Handy–Bessis bounds for the well 0.5x⁶ + 0.1x⁴ + x³ + x²

A particle on the whole line has H = p² + V, with V = 0.5x⁶ + 0.1x⁴ + x³ + x² and ħ = 2m = 1. Bound the lowest level, E₀.

Bounds, including derived ones, are rounded outwards (lower ones down, upper ones up). Widths come from the printed numbers.

The lowest state has no node, so μₜ = ∫xᵗψ dx are the moments of a positive measure. For a test function h, (H − E)h = R with
  R = −h″ + (0.5x⁶ + 0.1x⁴ + x³ + x² − E)h.
At E = E₀, ∫Rψ dx = 0. Taking h = xᵗ gives
  0.5μₜ₊₆ + 0.1μₜ₊₄ + μₜ₊₃ + μₜ₊₂ − Eμₜ − t(t − 1)μₜ₋₂ = 0
With μ₀ = 1, in terms of E, μ₁, μ₂, μ₃, μ₄ and μ₅,
  μ₆ = 2E − 2μ₂ − 2μ₃ − 0.2μ₄
  μ₇ = 2Eμ₁ − 2μ₃ − 2μ₄ − 0.2μ₅
  μ₈ = 4 − 0.4E + 0.4μ₂ + 2Eμ₂ + 0.4μ₃ − 1.96μ₄ − 2μ₅
  μ₉ = −4E + 12μ₁ − 0.4Eμ₁ + 4μ₂ + 4.4μ₃ + 2Eμ₃ + 0.8μ₄ − 1.96μ₅

Their Hankel matrix must be positive. For instance,
  μ₄μ₆ − μ₅² = 2Eμ₄ − 2μ₂μ₄ − 2μ₃μ₄ − 0.2μ₄² − μ₅² ≥ 0
Where that fails, some h has R > 0, which the integral above forbids at E₀. At E = 1,
  h = x⁴ + 0.6x³ − 6x² − 2x + 11.6
  h″ = 12x² + 3.6x − 12
  R = 0.5x¹⁰ + 0.3x⁹ − 2.9x⁸ + 0.06x⁷ + 6.8x⁶ − 5.6x⁵ − 7.84x⁴ + 9x³ + 5.6x² − 1.6x + 0.4
R is positive, with minimum 0.30 at x ≈ 0.115. As h > 0 too, the local energy E + R/h exceeds E, and E₀ > 1 (Barta).
At E = 1.4,
  h = x⁶ + x⁵ − 13x⁴ − 9x³ + 60x² + 19x − 92
  h″ = 30x⁴ + 20x³ − 156x² − 54x + 120
  R = 0.5x¹² + 0.5x¹¹ − 6.4x¹⁰ − 3.4x⁹ + 30.7x⁸ − 3.4x⁷ − 63.4x⁶ + 51.5x⁵ + 58x⁴ − 80.4x³ − 20x² + 27.4x + 8.8
R is positive, with minimum 0.30 at x ≈ 1.03. Here h changes sign at x ≈ −1.82 and 1.75. Kept only where h < 0, so that hR < 0, the test function is a trial state of energy below E, so E₀ < 1.4.
The table has the best bounds found as more moments are used, each with an exactly checked h. Diagonalization guides the search for E. The interval's width is relative to the first excitation energy, E₁ − E₀ ≈ 3.14.

moments up to | matrix size | E₀ | width | seconds
x⁶ | 4 | ≥ −0.1 | — | 0.02
x⁸ | 5 | ≥ −0.1 | — | 0.02
x¹⁰ | 6 | ≥ 1.10 | — | 0.03
x¹² | 7 | [1.10, 1.38] | 0.089 | 0.04
x¹⁴ | 8 | [1.14, 1.34] | 0.064 | 0.05
x¹⁶ | 9 | [1.208, 1.290] | 0.026 | 0.06
x²⁰ | 11 | [1.244, 1.2565] | 0.0040 | 0.08
x²⁴ | 13 | [1.25356, 1.2550] | 4.6×10⁻⁴ | 0.1
x²⁸ | 15 | [1.25389, 1.25411] | 7.0×10⁻⁵ | 0.2
x³² | 17 | [1.254005, 1.254038] | 1.1×10⁻⁵ | 0.2
x⁴⁰ | 21 | [1.25402682, 1.25402737] | 1.8×10⁻⁷ | 0.4

Any positive factor may multiply both the measure and the test function, which changes the recursion. With moments up to x¹², and factors scaled to the diagonalized state's size:

factor | E₀ | width
exp(−0.3x²) | [1.14, 1.46] | 0.10
exp(−0.8x²) | [1.12, 1.31] | 0.061
exp(−2x²) | [0.86, 1.63] | 0.25
exp(−0.2x⁴) | ≤ 2.6 | —
exp(−0.4x⁴) | ≤ 1.65 | —
exp(−x⁴) | ≤ 1.9 | —

With the factor exp(−0.8x²),
  R = −h″ + 3.2xh′ + (0.5x⁶ + 0.1x⁴ + x³ − 1.56x² + 1.6 − E)h
  0.5μₜ₊₆ + 0.1μₜ₊₄ + μₜ₊₃ − 1.56μₜ₊₂ + [1.6(2t + 1) − E]μₜ − t(t − 1)μₜ₋₂ = 0
At E = 1.21,
  h = x⁸ + x⁷ − 5x⁶ + x⁵ − x⁴ − 14x³ + 21x² − 23x + 115
  h′ = 8x⁷ + 7x⁶ − 30x⁵ + 5x⁴ − 4x³ − 42x² + 42x − 23
  h″ = 56x⁶ + 42x⁵ − 150x⁴ + 20x³ − 12x² − 84x + 42
  R = 0.5x¹⁴ + 0.5x¹³ − 2.4x¹² + 1.6x¹¹ − 1.56x¹⁰ − 13.46x⁹ + 45.19x⁸ + 7.33x⁷ − 106.79x⁶ + 14.93x⁵ + 92.55x⁴ − 8.98x³ − 24.81x² + 1.43x + 2.85
R is positive, with minimum 0.67 at x ≈ −0.422. Also h > 0, so E₀ > 1.21.
At E = 1.33,
  h = x⁶ − 2x⁵ + 4x⁴ + 7x³ − 9x² + 11x − 61
  h′ = 6x⁵ − 10x⁴ + 16x³ + 21x² − 18x + 11
  h″ = 30x⁴ − 40x³ + 48x² + 42x − 18
  R = 0.5x¹² − x¹¹ + 2.1x¹⁰ + 4.3x⁹ − 7.66x⁸ + 13.32x⁷ − 11.17x⁶ − 51.36x⁵ + 41.22x⁴ + 30.93x³ − 12.87x² − 3.83x + 1.53
R is positive, with minimum 0.23 at x ≈ −0.497. Here h changes sign at x ≈ −1.95 and 1.74, so E₀ < 1.33.

moments up to | E₀ with this factor | width | seconds
x⁶ | ≥ −0.7 | — | 0.02
x⁸ | [0.89, 2.1] | 0.39 | 0.03
x¹⁰ | [1.05, 1.45] | 0.13 | 0.03
x¹² | [1.12, 1.31] | 0.061 | 0.04
x¹⁴ | [1.225, 1.302] | 0.025 | 0.04
x¹⁶ | [1.247, 1.271] | 0.0076 | 0.05
x²⁰ | [1.2520, 1.2549] | 9.2×10⁻⁴ | 0.09
x²⁴ | [1.25389, 1.25424] | 1.1×10⁻⁴ | 0.1
x²⁸ | [1.254007, 1.254053] | 1.5×10⁻⁵ | 0.2
x³² | [1.2540235, 1.2540289] | 1.7×10⁻⁶ | 0.2
x⁴⁰ | [1.25402713, 1.25402721] | 2.5×10⁻⁸ | 0.4

Perturbation theory about the oscillator 2.56x², whose lowest state is exp(−0.8x²), multiplies that state by 1 + h₁ + h₂ + …, with
  h₁ = (−48000x + 28179x² − 25600x³ − 16920x⁴ − 6400x⁶)/245760
Its partial sums, of the terms as rounded, compare with the best bounds on E₀ as follows.

order | energy term | sum | (sum − nearer bound)/(E₁ − E₀)
0 and 1 | 56143/40960 ≈ 1.371 | 1.371 | 0.037
2 | ≈ −0.241 | 1.130 | −0.039
3 | ≈ 0.717 | 1.847 | 0.19
4 | ≈ −4.952 | −3.105 | −1.4
5 | ≈ 53.391 | 50.286 | 16

Let E* be the lowest level for V = 0.5x⁶ + 0.05x⁴ + x³ + x². With test functions exp(−0.8x²) h,
  R = −h″ + 3.2xh′ + (0.5x⁶ + 0.05x⁴ + x³ − 1.56x² + 1.6 − E)h
  0.5μₜ₊₆ + 0.05μₜ₊₄ + μₜ₊₃ − 1.56μₜ₊₂ + [1.6(2t + 1) − E]μₜ − t(t − 1)μₜ₋₂ = 0
  μ₆ = −3.2 + 2E + 3.12μ₂ − 2μ₃ − 0.1μ₄
  μ₇ = −9.6μ₁ + 2Eμ₁ + 3.12μ₃ − 2μ₄ − 0.1μ₅
  μ₈ = 4.32 − 0.2E − 16.312μ₂ + 2Eμ₂ + 0.2μ₃ + 3.13μ₄ − 2μ₅
At E = 1.05,
  h = x⁶ + 10x⁵ − 300x³ + 600x² − 500x + 2200
  h′ = 6x⁵ + 50x⁴ − 900x² + 1200x − 500
  h″ = 30x⁴ + 200x³ − 1800x + 1200
  R = 0.5x¹² + 5x¹¹ + 0.05x¹⁰ − 148.5x⁹ + 308.44x⁸ − 280.6x⁷ + 849.75x⁶ + 1208.5x⁵ − 1356x⁴ − 265x³ + 738x² − 75x + 10
R is positive, with minimum 8.0 at x ≈ 0.0528. Also h > 0, so E* > 1.05.
At E = 1.32,
  h = x⁶ − 2x⁵ + 4x⁴ + 7x³ − 9.6x² + 11x − 61.3
  h′ = 6x⁵ − 10x⁴ + 16x³ + 21x² − 19.2x + 11
  h″ = 30x⁴ − 40x³ + 48x² + 42x − 19.2
  R = 0.5x¹² − x¹¹ + 2.05x¹⁰ + 4.4x⁹ − 8.16x⁸ + 12.97x⁷ − 10.89x⁶ − 52.53x⁵ + 45.231x⁴ + 30.7x³ − 16.5x² − 3.72x + 2.036
R is positive, with minimum 0.089 at x ≈ −0.509. Here h changes sign at x ≈ −1.96 and 1.75, so E* < 1.32.
Moments up to x⁴⁰ put E* in [1.23821641, 1.23821649], and E* − E₀ in [−0.01581080, −0.01581064].